A relativistic kinetic energy with a cubic potential in three dimensions

(a) A particle in three dimensions has H = √(p² + M²) + V with M = 0 and V = r³/2 − r²/4 + r (ħ = c = 1). Enclose its lowest energy E₀ with angular momentum ℓ = 1.
(b) As in (a), with V = r³ − r²/4 + r.
(c) As in (a), with V = 9r³ − r²/4 + r.

Bounds are rounded outwards (lower ones down, upper ones up), and Kato's constant is rounded down. Gaps and percentages come from the rounded numbers as printed.

(a) Writing ψ = rYf(r), with Y a spherical harmonic, makes f a radial function in 5 dimensions, on which |p| acts as it does there. As e^(−t|p|) preserves positivity, Barta's |p| ≥ (|p|φ)/φ holds for φ > 0. On the Poisson kernel b(b² + r²)^(−3), and on its integral over b, |p| acts as −∂/∂b.

Kato's inequality has the constant π/2 > 25/16 here, so |p| ≥ (25/16)/r. With U = V + (25/16)/r,
  r(U − 11/4) = r⁴/2 − r³/4 + r² − 11r/4 + 25/16 = (r − 1)²(r²/2 + 3r/4 + 1) + (r − 3/4)² ≥ 0
so E₀ ≥ 11/4 = 2.75.

φ = (1 + r²)^(−2) gives |p| ≥ 4/(1 + r²). With U = V + 4/(1 + r²),
  (r² + 1)(U − 13/4) = r⁵/2 − r⁴/4 + 3r³/2 − 7r²/2 + r + 3/4 = (r − 1)²(r³/2 + 3r²/4 + 5r/2 + 3/4) ≥ 0
so E₀ ≥ 13/4 = 3.25.

φ = (16/9 + r²)^(−3) gives |p| ≥ (20/3 − 3r²/4)/(16/9 + r²). With U = V + (20/3 − 3r²/4)/(16/9 + r²),
  (9r² + 16)(U − 101/30) = 9r⁵/2 − 9r⁴/4 + 17r³ − 821r²/20 + 16r + 92/15 = (r − 1)²(9r³/2 + 27r²/4 + 26r + 11/5) + 2(r − 7/5)² + 1/75 ≥ 0
so E₀ ≥ 101/30 > 3.366.

Upper bound. The state f = e^(−a²r²/2) has ⟨H⟩ = 8a/(3√π) + 4/(√π·a³) − 5/(8a²) + 8/(3√π·a). That is least near a = 1.54, and a = 3/2 gives E₀ ≤ 4/√π + 32/(27√π) − 5/18 + 16/(9√π) < 3.651.

So 3.366 ≤ E₀ ≤ 3.651, a gap of 7.8% of the height above M + min V (3.65). Numerically (uncertified) E₀ ≈ 3.6458. On the same scale the lower bounds 2.750, 3.250 and 3.366 miss it by 25%, 11% and 7.7%, and the upper by 0.14%.

(b) Kato's inequality has the constant π/2 > 25/16 here, so |p| ≥ (25/16)/r. With U = V + (25/16)/r,
  r(U − 37/12) = r⁴ − r³/4 + r² − 37r/12 + 25/16 = (r² − r/8 − 1/2)² + (847/432)(r − 9/11)² + 41r²/1728 ≥ 0
so E₀ ≥ 37/12 > 3.08.

φ = (1 + r²)^(−2) gives |p| ≥ 4/(1 + r²). With U = V + 4/(1 + r²),
  (r² + 1)(U − 89/25) = r⁵ − r⁴/4 + 2r³ − 381r²/100 + r + 11/25 = (r − 4/5)²(r³ + 27r²/20 + 88r/25 + 229/500) + (1/2)(r − 13/25)² + 73/6250 ≥ 0
so E₀ ≥ 89/25 = 3.56.

φ = (25/16 + r²)^(−3) gives |p| ≥ (25/4 − 4r²/5)/(25/16 + r²). With U = V + (25/4 − 4r²/5)/(25/16 + r²),
  (16r² + 25)(U − 56/15) = 16r⁵ − 4r⁴ + 41r³ − 4727r²/60 + 25r + 20/3 = (r − 4/5)²(16r³ + 108r²/5 + 3125r/48 + 125/12) + 259r³/1200 + 857r²/750 ≥ 0
so E₀ ≥ 56/15 > 3.73.

Upper bound. The state f = e^(−a²r²/2) has ⟨H⟩ = 8a/(3√π) + 8/(√π·a³) − 5/(8a²) + 8/(3√π·a). That is least near a = 1.81, and a = 5/3 gives E₀ ≤ 40/(9√π) + 216/(125√π) − 9/40 + 8/(5√π) < 4.17.

So 3.73 ≤ E₀ ≤ 4.17, a gap of 11% of the height above M + min V (4.12). Numerically (uncertified) E₀ ≈ 4.123. On the same scale the lower bounds 3.08, 3.56 and 3.73 miss it by 25%, 14% and 9.5%, and the upper by 1.1%.

(c) Kato's inequality has the constant π/2 > 25/16 here, so |p| ≥ (25/16)/r. With U = V + (25/16)/r,
  r(U − 37/8) = 9r⁴ − r³/4 + r² − 37r/8 + 25/16 = (r − 1/2)²(9r² + 35r/4 + 119/32) + (121/32)(r − 9/22)² ≥ 0
so E₀ ≥ 37/8 > 4.62.

φ = (1/4 + r²)^(−2) gives |p| ≥ 2/(1/4 + r²). With U = V + 2/(1/4 + r²),
  (4r² + 1)(U − 11/2) = 36r⁵ − r⁴ + 13r³ − 89r²/4 + r + 5/2 = r(r − 1/2)²(36r² + 35r + 39) + 8(r − 35/64)² + 55/512 ≥ 0
so E₀ ≥ 11/2 = 5.5.

φ = (9/16 + r²)^(−3) gives |p| ≥ (15/4 − 4r²/3)/(9/16 + r²). With U = V + (15/4 − 4r²/3)/(9/16 + r²),
  (16r² + 9)(U − 86/15) = 144r⁵ − 4r⁴ + 97r³ − 6919r²/60 + 9r + 42/5 = r(r − 1/2)²(144r² + 140r + 201) + (3041/60)(r − 2475/6082)² + 1677/243280 ≥ 0
so E₀ ≥ 86/15 > 5.73.

Upper bound. The state f = e^(−a²r²/2) has ⟨H⟩ = 8a/(3√π) + 72/(√π·a³) − 5/(8a²) + 8/(3√π·a). That is least near a = 3.06, and a = 3 gives E₀ ≤ 8/√π + 8/(3√π) − 5/72 + 8/(9√π) = 104/(9√π) − 5/72 < 6.46.

So 5.73 ≤ E₀ ≤ 6.46, a gap of 11% of the height above M + min V (6.45). Numerically (uncertified) E₀ ≈ 6.445. On the same scale the lower bounds 4.62, 5.50 and 5.73 miss it by 28%, 15% and 11%, and the upper by 0.23%.